Nine quantum particles joined as a tree with four leaves: bounds from springs

Nine distinguishable particles of mass 1 move in the three-dimensional continuum at zero total momentum. They are bonded along 12, 13, 15, 26, 28, 34, 67, 89, and H = Σpᵢ²/2mᵢ + Σ_bonds v(r), with ħ = 1. Bound the ground-state energy E for v = √r and v = r.

Bounds are rounded outwards (lower ones down, upper ones up), and the constants in their formulas in the safe direction. Percentages come from the printed numbers.

If the kinetic energy is at least Σap², with each p conjugate to its bond, then E is at least the sum of the lowest levels e(a) of ap² + v. The naive split divides each particle's 1/2m equally among its bonds. Any springs kr²/2 on the bonds give a split that wastes nothing: if their ground state has ⟨r²⟩ = (3/2)D on a bond, then a = kD²/2 and p = Σₗ⟨rₗ·r⟩pₗ/⟨r²⟩ (optimized Hall–Post). In the tables D, a and e are rounded down in turn, and sums count each bond of a row. For k = 1 the normal modes' z = ω² solve (z² − 3z + 1)(z⁶ − 13z⁵ + 63z⁴ − 142z³ + 151z² − 67z + 9) = 0, and are 0.231, 0.382, 0.642, 1.61, 2.26, 2.62, 3.51, 4.74, so Σω = ΣD ≈ 10.34.
bonds | naive a | D | a
12 | 1/6 + 1/6 = 1/3 | 1.197606 | 0.717130
13 | 1/6 + 1/4 = 5/12 | 1.254648 | 0.787070
15 | 1/6 + 1/2 = 2/3 | 1.323635 | 0.876004
26, 28 | 1/6 + 1/4 = 5/12 | 1.251327 | 0.782909
34 | 1/4 + 1/2 = 3/4 | 1.355045 | 0.918073
67, 89 | 1/4 + 1/2 = 3/4 | 1.354606 | 0.917478

For v = √r, scaling gives e(a) ≥ 1.83339 a^(1/5). The best springs obey k ∝ 1/D^(3/4), solved by iteration (0.1 s) and rounded.
bond | naive e | e at k = 1 | tuned k | D | a | e
12 | 1.471 | 1.71543 | 1 | 1.20488 | 0.72586 | 1.71959
13 | 1.538 | 1.74766 | 0.95 | 1.28966 | 0.79003 | 1.74897
15 | 1.690 | 1.78548 | 0.9 | 1.39149 | 0.87130 | 1.78356
26 (×2) | 1.538 | 1.74581 | 0.95 | 1.28546 | 0.78489 | 1.74669
34 | 1.730 | 1.80231 | 0.87 | 1.44936 | 0.91378 | 1.80062
67 (×2) | 1.730 | 1.80207 | 0.87 | 1.44882 | 0.91309 | 1.80035
Summing over bonds gives E ≥ 12.965 (naive), 14.14664 (k = 1) and 14.14682 (tuned k). Parabolas α + 0.162 kr²/2 that touch v lie above it, so envelope theory gives Σα + (3/2)Σω ≤ 8.987 + 14.861 × √0.162, and E ≤ 14.969. A Gaussian with variances sD has ⟨H⟩ ≤ 3.7151/s + 10.632 s^(1/4), so E ≤ 14.211 at s = 1.31. Write it as exp(−ρ²/4s). Any function of this hyperradius ρ sees at most −0.61919∇² + 4.8415 √ρ in 24 dimensions, the operator that reproduces those terms, so E ≤ 14.201. On a tree, a product of two-body ground states has no cross terms, so E ≤ 8 e(1) ≤ 14.668, as e(1) ≤ 1.8334.
Thus 14.14682 ≤ E ≤ 14.201. Relative to the best upper bound, the three splits fall short by 8.7%, 0.38% and 0.38%, and the envelope misses by 5.4%. Tuning the springs closes under 1% of the gap left at k = 1.

For v = r, scaling gives e(a) ≥ 2.3381 a^(1/3). The best springs obey k ∝ 1/√D, solved by iteration (0.08 s) and rounded.
bond | naive e | e at k = 1 | tuned k | D | a | e
12 | 1.621 | 2.09280 | 1 | 1.201931 | 0.722319 | 2.09784
13 | 1.746 | 2.15874 | 0.97 | 1.275347 | 0.788857 | 2.16037
15 | 2.042 | 2.23716 | 0.94 | 1.363097 | 0.873275 | 2.23484
26 (×2) | 1.746 | 2.15493 | 0.97 | 1.271517 | 0.784126 | 2.15604
34 | 2.124 | 2.27242 | 0.92 | 1.410757 | 0.915508 | 2.27030
67 (×2) | 2.124 | 2.27193 | 0.92 | 1.410262 | 0.914865 | 2.26977
Summing over bonds gives E ≥ 15.273 (naive), 17.61484 (k = 1) and 17.61497 (tuned k). Parabolas α + 0.677 kr²/2 that touch v lie above it, so envelope theory gives Σα + (3/2)Σω ≤ 6.217 + 15.120 × √0.677, and E ≤ 18.658. A Gaussian with variances sD has ⟨H⟩ ≤ 3.7800/s + 14.699 √s, so E ≤ 17.666 at s = 0.642. Functions of its hyperradius see at most −0.63000∇² + 3.0319 ρ in 24 dimensions, so E ≤ 17.658. On a tree, a product of two-body ground states has no cross terms, so E ≤ 8 e(1) ≤ 18.705, as e(1) ≤ 2.33811.
Thus 17.61497 ≤ E ≤ 17.658. Relative to the best upper bound, the three splits fall short by 14%, 0.24% and 0.24%, and the envelope misses by 5.7%. Tuning the springs closes under 1% of the gap left at k = 1.